The equation of state of the attractive Hubbard model on a chain with triangles, four-rings and three sites per cell

Spin-½ electrons move on an infinite one-dimensional lattice with sites A, B and C in each cell. Each cell's bonds, with the far end's cell offset in brackets, are of four types:
  α: A–B
  β: A–C, B–C
  γ: A–B(1)
  δ: C–C(1)
Coordination numbers are 3 for A and B, and 4 for C.

  H = −Σ_bonds t T_ij + Σ_sites U d_i,

with T_ij = Σ_σ (c†_iσ c_jσ + h.c.), n_i = n_i↑ + n_i↓ and d_i = n_i↑ n_i↓. Here t = 1 and U = −2. Let e(n) be the ground-state energy per site at n electrons per site. What do bounds on it prove about the chemical potential, the charge gap at n = 4/3 and phase separation?

Bounds are rounded outwards (lower ones down, upper ones up), the lines' intercepts down and trial values Φ up. Percentages come from the printed numbers.

Lower bounds come from Anderson's argument. In a symmetry-averaged state equivalent terms have equal means, so one cell of H − μ Σ n_i has the same mean as any cluster operator h with the same total coefficient for each type of term. That mean is at least the lowest level of h over all particle numbers, or the sum of these if several clusters share h. The equivalent sites are A ~ B. The coefficients are optimized on the sites A0 B0 C0 B1 (I) and A0 C0 B1 C1 (II), and then on C0 A1 B1 C1 A2 B2 C2 C3, there with T_ij and S_i·S_j allowed on further pairs (S_i the spin at i), in 6 s a point. Sites are named by position, so B1 is site B of cell 1. Upper bounds are from matrix-product states of bond dimension up to 56. The gap between the two is given relative to the energy that the upper bound gains over uncorrelated sites, filled at random so as to minimize just the on-site terms.

At n = 4/3, with sites numbered from 1 as listed, the coefficients on four sites, at μ = 0.28, round to
  h on I = −T_12 − 0.71 T_13 − 0.61 T_23 − 0.76 T_14 − 2.64 d_1 − 0.47 d_2 − 0.5 d_4 + 0.13 d_3 + 0.03 n_1 − 0.53 n_2 − 0.26 n_4 − 0.5 n_3.
  h on II = −0.68(T_12 + T_34)/2 − 0.24 T_13 − T_24 − 0.39(d_1 + d_3)/2 − 2.13(d_2 + d_4)/2 + 0.2(n_1 + n_3)/2 + 0.22(n_2 + n_4)/2.
With 0, 1, 2, … electrons the lowest levels are about 0.00, −2.00, −4.60, −5.21, −6.012, −6.007, −6.008, −6.011, −6.000 on I; 0.00, −1.02, −2.54, −2.61, −2.779, −2.71, −2.772, −2.12, −1.68 on II. The proved minima give e ≥ [−6.0121 − 2.7795 + 0.28 × 4]/3 ≥ −2.558. A separate certificate, not shown, has less rounded coefficients, and its own minima over all particle numbers give −2.555.

The table's other lower bounds, including all those on 8 sites, come from separate certificates that are not shown. Unless stated otherwise, what follows uses the better lower bound in each row. Each certificate holds at every density, as a line of slope μ below e(n).
n | lower bound, 4 sites | lower bound, 8 sites | upper bound | uncorrelated sites | gap | the better bound's line
1/6 | −0.621 | −0.597 | −0.569 | −0.167 | 7.0% | −0.001 − 3.58n
1/3 | −1.241 | −1.118 | −1.061 | −0.333 | 7.8% | −0.219 − 2.699n
1/2 | −1.818 | −1.492 | −1.436 | −0.500 | 6.0% | −0.54 − 1.904n
2/3 | −2.058 | −1.791 | −1.717 | −0.667 | 7.0% | −0.677 − 1.672n
5/6 | −2.248 | −2.014 | −1.921 | −0.833 | 8.5% | −1.123 − 1.07n
1 | −2.400 | −2.175 | −2.072 | −1.000 | 9.6% | −1.304 − 0.871n
4/3 | −2.555 | −2.358 | −2.302 | −1.333 | 5.8% | −2.318 − 0.03n
5/3 | −2.389 | −2.245 | −2.203 | −1.667 | 7.8% | −2.945 + 0.42n
11/6 | −2.195 | −2.163 | −2.133 | −1.833 | 10% | −3.955 + 0.977n
Exactly, e(0) = 0 and e(2) = −2.

Since e is convex, its slopes on either side of n lie between those of any chords to a lower and a higher density. The best chords give:
  n = 1/6: μ ≥ (−0.597 − 0)/(1/6) ≥ −3.59 and μ ≤ (−1.061 + 0.597)/(1/6) ≤ −2.78
  n = 1/3: μ ≥ (−1.118 + 0.569)/(1/6) ≥ −3.30 and μ ≤ (−1.436 + 1.118)/(1/6) ≤ −1.90
  n = 1/2: μ ≥ (−1.492 + 1.061)/(1/6) ≥ −2.59 and μ ≤ (−1.717 + 1.492)/(1/6) ≤ −1.35
  n = 2/3: μ ≥ (−1.791 + 1.436)/(1/6) ≥ −2.13 and μ ≤ (−2.072 + 1.791)/(1/3) ≤ −0.84
  n = 5/6: μ ≥ (−2.014 + 1.436)/(1/3) ≥ −1.74 and μ ≤ (−2.302 + 2.014)/0.5 ≤ −0.57
  n = 1: μ ≥ (−2.175 + 1.717)/(1/3) ≥ −1.38 and μ ≤ (−2.302 + 2.175)/(1/3) ≤ −0.38
  n = 4/3: μ ≥ (−2.358 + 2.072)/(1/3) ≥ −0.86 and μ ≤ (−2.133 + 2.358)/0.5 ≤ 0.45
  n = 5/3: μ ≥ (−2.245 + 2.302)/(1/3) ≥ 0.17 and μ ≤ (−2.133 + 2.245)/(1/6) ≤ 0.68
  n = 11/6: μ ≥ (−2.163 + 2.302)/0.5 ≥ 0.27 and μ ≤ (−2 + 2.163)/(1/6) ≤ 0.98
The charge gap at n = 4/3, the jump of the slope, is at most 0.45 + 0.86 = 1.31. Chords cannot show that it is positive.

If two densities coexist, e is linear between them. That rules out these pairs, and any that enclose them:
  0 and 1/3: mixed with weights 1/2 and 1/2, they have energy at least −0.559, but e(1/6) ≤ −0.569;
  1/6 and 1/2: mixed with weights 1/2 and 1/2, they have energy at least −1.045, but e(1/3) ≤ −1.061;
  1/3 and 5/6: mixed with weights 2/3 and 1/3, they have energy at least −1.417, but e(1/2) ≤ −1.436;
  1/2 and 4/3: mixed with weights 3/5 and 2/5, they have energy at least −1.839, but e(5/6) ≤ −1.921;
  1 and 5/3: mixed with weights 1/2 and 1/2, they have energy at least −2.210, but e(4/3) ≤ −2.302;
  5/3 and 2: mixed with weights 1/2 and 1/2, they have energy at least −2.123, but e(11/6) ≤ −2.133.

At a given μ the density minimizes e − μn. A line a + sn and a trial value Φ of e − μn then require a + (s − μ)n ≤ Φ.
  At μ = −2.5 the state with n = 1/3 reaches −0.227, so n ≥ (−0.227 + 0.001)/(−3.58 + 2.5) ≥ 0.20 and n ≤ (−0.227 + 0.540)/(−1.904 + 2.5) ≤ 0.53.
  At μ = −2 the state with n = 1/2 reaches −0.436, so n ≥ (−0.436 + 0.219)/(−2.699 + 2) ≥ 0.31 and n ≤ (−0.436 + 0.677)/(−1.672 + 2) ≤ 0.74.
  At μ = −1 the state with n = 5/6 reaches −1.087, so n ≥ (−1.087 + 0.677)/(−1.672 + 1) ≥ 0.61 and n ≤ (−1.087 + 2.318)/(−0.03 + 1) ≤ 1.27.
  At μ = 0 the state with n = 4/3 reaches −2.302, so n ≥ (−2.302 + 1.304)/(−0.871) ≥ 1.14 and n ≤ (−2.302 + 2.945)/0.42 ≤ 1.54.